An electron and a repulsive charge in a hard sphere with a cubic field and a magnetic field

In atomic units and without spin, H = ½(p + A)² + 1/r − 20(x⁴ + y⁴ + z⁴ − 3x²y² − 3y²z² − 3z²x²), with A = 4(−y, x, 0), in the continuum ball r < 1, with ψ = 0 at its wall. Enclose E, the lowest level with L_z ≡ 0 mod 4 and odd parity in z. Levels are counted within that sector.

Bounds are rounded outwards (lower ones and floors down, upper ones up). Gaps come from the printed numbers.

Split off U = −20(x⁴ + y⁴ + z⁴ − 3x²y² − 3y²z² − 3z²x²) + 8(x² + y²), which is at least −20 in the ball. The rest, including 4L_z, separates, and local energies bound its first levels:
level | orbital (m) | at least | with U = −20
1 | 2p (0) | 11.92 | −8.08
2 | 4f (0) | 25.92 | 5.92
3 | 6h (−4) | 29.15 | 9.15
4 | 3p (0) | 32.17 | 12.17
5 | 6h (0) | 45.15 | 25.15
6 | 8k (−4) | 53.26 | 33.26

Try f = r(1 − r)Y(1, 0), where Y(ℓ, m) are normalized spherical harmonics with Condon–Shortley signs.
  (x⁴ + y⁴ + z⁴ − 3x²y² − 3y²z² − 3z²x²)Y(1, 0) = r⁴[(4√21/63)Y(3, 0) + (√2310/462)Y(5, 4) + (5√33/99)Y(5, 0) + (√2310/462)Y(5, −4)], and ⟨r⁴⟩ = 7/33.
  (x² + y²)Y(1, 0) = r²[(2/5)Y(1, 0) − (2√21/35)Y(3, 0)], and ⟨r²⟩ = 5/12.
With ⟨½p²⟩ = 21/2 and ⟨1/r⟩ = 7/4, E ≤ 10.5 + 1.75 + 4/3 ≤ 13.59, and the variance is 41.94. Temple's bound E ≥ ⟨H⟩ − variance/(ρ − ⟨H⟩) needs a floor ρ under level 2 but above ⟨H⟩, and 5.92 is too low.

To raise it, replace U by sU − 20(1 − s), so that every level rises with s. A floor ρ for one level then stays valid at larger s. There, each negative root of (H − ρ)v = μ(H − ρ)²v in a basis gives a floor ρ + 1/μ for one of the levels below (Lehmann). With 144 polynomials, and each s chosen beforehand from their Ritz values:
s | floor used | new floors, from level 1 | seconds, given the matrices
0.35 | 33.26 for level 6 | −0.70, 13.17, 17.68, 19.60, 32.54 | 0.008
0.9 | 32.54 for level 5 | 10.67, 24.27, 30.58, 31.84 | 0.007
1 | 30.58 for level 3 | 12.71, 26.26 | 0.008
With ρ = 26.26 as the floor for level 2, the single function f gives about 13.583 − 41.94/12.68, so E ≥ 10.2. Two orthogonal functions, each normalized, do better:
function | row of H | row of H² | coefficient
r(1 − r)Y(1, 0) | 13.583, 2.750 | 226.45, 248.31 | 5
r(1 − r)(r − 5/8)Y(1, 0) | 2.750, 36.215 | 248.31, 1865.33 | −1
That mixture has ⟨H⟩ ≈ 348.29/26 ≈ 13.396, ⟨H²⟩ ≈ 5043.48/26 ≈ 193.98 and variance 14.5, so 12.2 ≤ E ≤ 13.4.

Lehmann's lower bound is Temple's for the best mixture. Here it and Ritz's upper bound use polynomials in r, x, y and z that vanish at the wall, and Δ ≈ 13.5 is the distance to level 2.
degree | functions | Lehmann from 26.26 | Ritz | gap/Δ | seconds, given the matrices
2 | 1 | 10.2 | 13.6 | 0.25 | 0.004
3 | 2 | 12.29 | 13.26 | 0.072 | 0.005
4 | 4 | 12.54 | 12.86 | 0.024 | 0.005
5 | 6 | 12.63 | 12.82 | 0.014 | 0.003
6 | 11 | 12.666 | 12.739 | 0.0054 | 0.004
8 | 24 | 12.7164 | 12.7188 | 1.8e-4 | 0.004
10 | 45 | 12.71728 | 12.71792 | 4.7e-5 | 0.007
12 | 76 | 12.717824 | 12.717847 | 1.7e-6 | 0.008
15 | 144 | 12.71784444 | 12.71784460 | 1.2e-8 | 0.02
The first floor, 5.92, is below E itself.

The best function has ⟨x⁴ + y⁴ + z⁴ − 3x²y² − 3y²z² − 3z²x²⟩ ≈ 0.0309 (f has 0) and ⟨x² + y²⟩ ≈ 0.119 (f has 0.167), and its largest weights are 0.9724 on Y(1, 0), 0.0246 on Y(3, 0), 0.0026 on Y(5, 0), 3.0e-4 on Y(5, −4) and 5.4e-5 on Y(7, 0) (uncertified).

Scaling the applied fields:
factor | steps in s | level 2's floor before | after | lower | upper
0.1 | 1 | 23.92 | 25.84 | 11.9367 | 11.9368
0.3 | 1 | 19.92 | 25.77 | 12.0145 | 12.0146
0.7 | 3 | 11.92 | 25.94 | 12.3563 | 12.3564
1 | 3 | 5.92 | 26.26 | 12.7178 | 12.7179
1.3 | 5 | −1.65 | 26.64 | 13.1109 | 13.1110